An electron in a layer with a Coulomb-like wall potential and an electric field: Temple and Lehmann bounds

In effective atomic units, H = −½ d²/dz² − 0.5/z + 0.02z acts in the 1D continuum region 0 < z < 6, with ψ = 0 on both walls. The electric force is 0.02, towards the left wall. Enclose E, the second level.

Bounds, including intermediate ones, are rounded outwards (lower ones down, upper ones up). Gaps and percentages come from the printed numbers.

If E < ρ ≤ E₃, the third level, then (H − E)(H − ρ) ≥ 0. That gives Temple's E ≥ ⟨H⟩ − variance/(ρ − ⟨H⟩) whenever ⟨H⟩ < ρ. The term 0.02z is at least 0. Removing the wall at z = 6 lowers every level, to the Coulomb level n = 3, so E₃ ≥ −0.5²/(2·3²) ≥ −0.01389. A share 0.32 of the kinetic energy holds −0.5/z above its level n = 1, −0.125/0.32. The other 0.68 sees the empty cavity, whose third level exceeds 1.233, so E₃ ≥ 0.68·1.233 − 0.125/0.32 ≥ 0.4478. The tangent 0.5/z ≤ (1/8)/z² + 1/2 turns the empty cavity's Bessel order 1/2 into 0. That function's third positive zero exceeds 8.653, so E₃ ≥ 8.653²/72 − 1/2 ≥ 0.5399. Rounding down, take ρ = 0.53.

Put z = 6x and write ψ = f(x). On 0 < x < 1,
  Hf = [−25x f″ − (150 − 216x²)f]/(1800x).
The measure is dx, and f needs f(0) = 0 and f(1) = 0. The first four basis functions are
  f₁ = x − x²,  Hf₁ = −1/18 + (1/12)x + (3/25)x² − (3/25)x³
  f₂ = x² − x³,  Hf₂ = −1/36 + (1/12)x² + (3/25)x³ − (3/25)x⁴
  f₃ = x³ − x⁴,  Hf₃ = −(1/12)x + (1/12)x² + (1/12)x³ + (3/25)x⁴ − (3/25)x⁵
  f₄ = x⁴ − x⁵,  Hf₄ = −(1/6)x² + (7/36)x³ + (1/12)x⁴ + (3/25)x⁵ − (3/25)x⁶
i, j | ⟨fᵢ, fⱼ⟩ | ⟨fᵢ, Hfⱼ⟩ | ⟨Hfᵢ, Hfⱼ⟩
1, 1 | 1/30 | −17/54000 | 22613/28350000
1, 2 | 1/60 | 257/378000 | 5443/7560000
2, 2 | 1/105 | 89/75600 | 331/405000
1, 3 | 1/105 | 1/1400 | 1843/3240000
2, 3 | 1/168 | 3/2800 | 22909/28350000
3, 3 | 1/252 | 37/36000 | 197173/207900000
1, 4 | 1/168 | 23/37800 | 29093/56700000
2, 4 | 1/252 | 677/756000 | 112657/138600000
3, 4 | 1/360 | 1879/2079000 | 2565457/2494800000
4, 4 | 1/495 | 20761/24948000 | 1265039/1081080000

The 2×2 secular equation 472500ε² − 161700ε − 9917 = 0 has roots −0.053092 and 0.39532 (rounded up), so E ≤ 0.39532. Lehmann's vector, which maximizes the Temple bound, is near
  f = f₁ + 2f₂ = x + x² − 2x³,
  Hf = −1/9 + (1/12)x + (43/150)x² + (3/25)x³ − (6/25)x⁴,
with ⟨H⟩ = 2689/52200 ≈ 0.0515 and variance 0.04765. Subtracting 0.04765/0.4785 ≈ 0.0996 gives E ≥ −0.0481.
The 3×3 secular equation ε³ − 1.44389ε² + 0.308304ε + 0.0242690 ≈ 0 has roots −0.060722, 0.34452 and 1.1602 (rounded up), so E ≤ 0.34452. Lehmann's vector is near
  f = 6f₁ − 19f₂ + 10f₃ = 6x − 25x² + 29x³ − 10x⁴,
  Hf = 7/36 − (1/3)x − (3/100)x² − (13/6)x³ + (87/25)x⁴ − (6/5)x⁵,
with ⟨H⟩ = 3023/8760 ≈ 0.3451 and variance 0.01581. Subtracting 0.01581/0.1849 ≈ 0.0855 gives E ≥ 0.2596.
The 4×4 secular equation ε⁴ − 3.79556ε³ + 3.59260ε² − 0.664445ε − 0.0547960 ≈ 0 has roots −0.061018, 0.34197, 1.0776 and 2.4371 (rounded up), so E ≤ 0.34197. Lehmann's vector is near
  f = 7f₁ − 16f₂ − 7f₃ + 12f₄ = 7x − 23x² + 9x³ + 19x⁴ − 12x⁵,
  Hf = 1/18 + (7/6)x − (923/300)x² − (101/100)x³ + (52/25)x⁴ + (57/25)x⁵ − (36/25)x⁶,
with ⟨H⟩ ≈ 0.34492 and variance 0.003764. Subtracting 0.003764/0.1851 ≈ 0.02033 gives E ≥ 0.3245.

More polynomials close the gap, which is given relative to Δ = E₃ − E ≈ 0.655:
functions | Ritz upper | Temple with Ritz's vector | Lehmann lower | gap/Δ | seconds
2 | 0.40 | −0.36 | −0.05 | 0.69 | 0.002
3 | 0.345 | 0.258 | 0.260 | 0.13 | 0.003
4 | 0.342 | 0.304 | 0.325 | 0.026 | 0.004
5 | 0.341001 | 0.340779 | 0.340911 | 1.4e-4 | 0.006
7 | 0.3409988 | 0.3409947 | 0.3409972 | 2.4e-6 | 0.01
9 | 0.3409986774 | 0.3409986689 | 0.3409986746 | 4.3e-9 | 0.01

The lower bound that each floor gives, with four functions (the last is min Hψ/ψ for a polynomial with two nodes):
floor | ρ | Lehmann
free atom | −0.01389 | no bound
shared kinetic energy | 0.4478 | 0.3111
inverse-square tangent | 0.5399 | 0.3268
local energy | 0.995 | 0.3404
At ρ = 0.53, raising the lower bound from 0.325 to 0.3409986746 closes 94% of the 4-function gap.

Local-energy bounds on the same level as the outer wall moves:
outer wall's z | lower | upper
4.2 | 0.77897 | 0.77898
5.4 | 0.43343 | 0.43344
6 | 0.34099 | 0.34100
7.8 | 0.19967 | 0.19968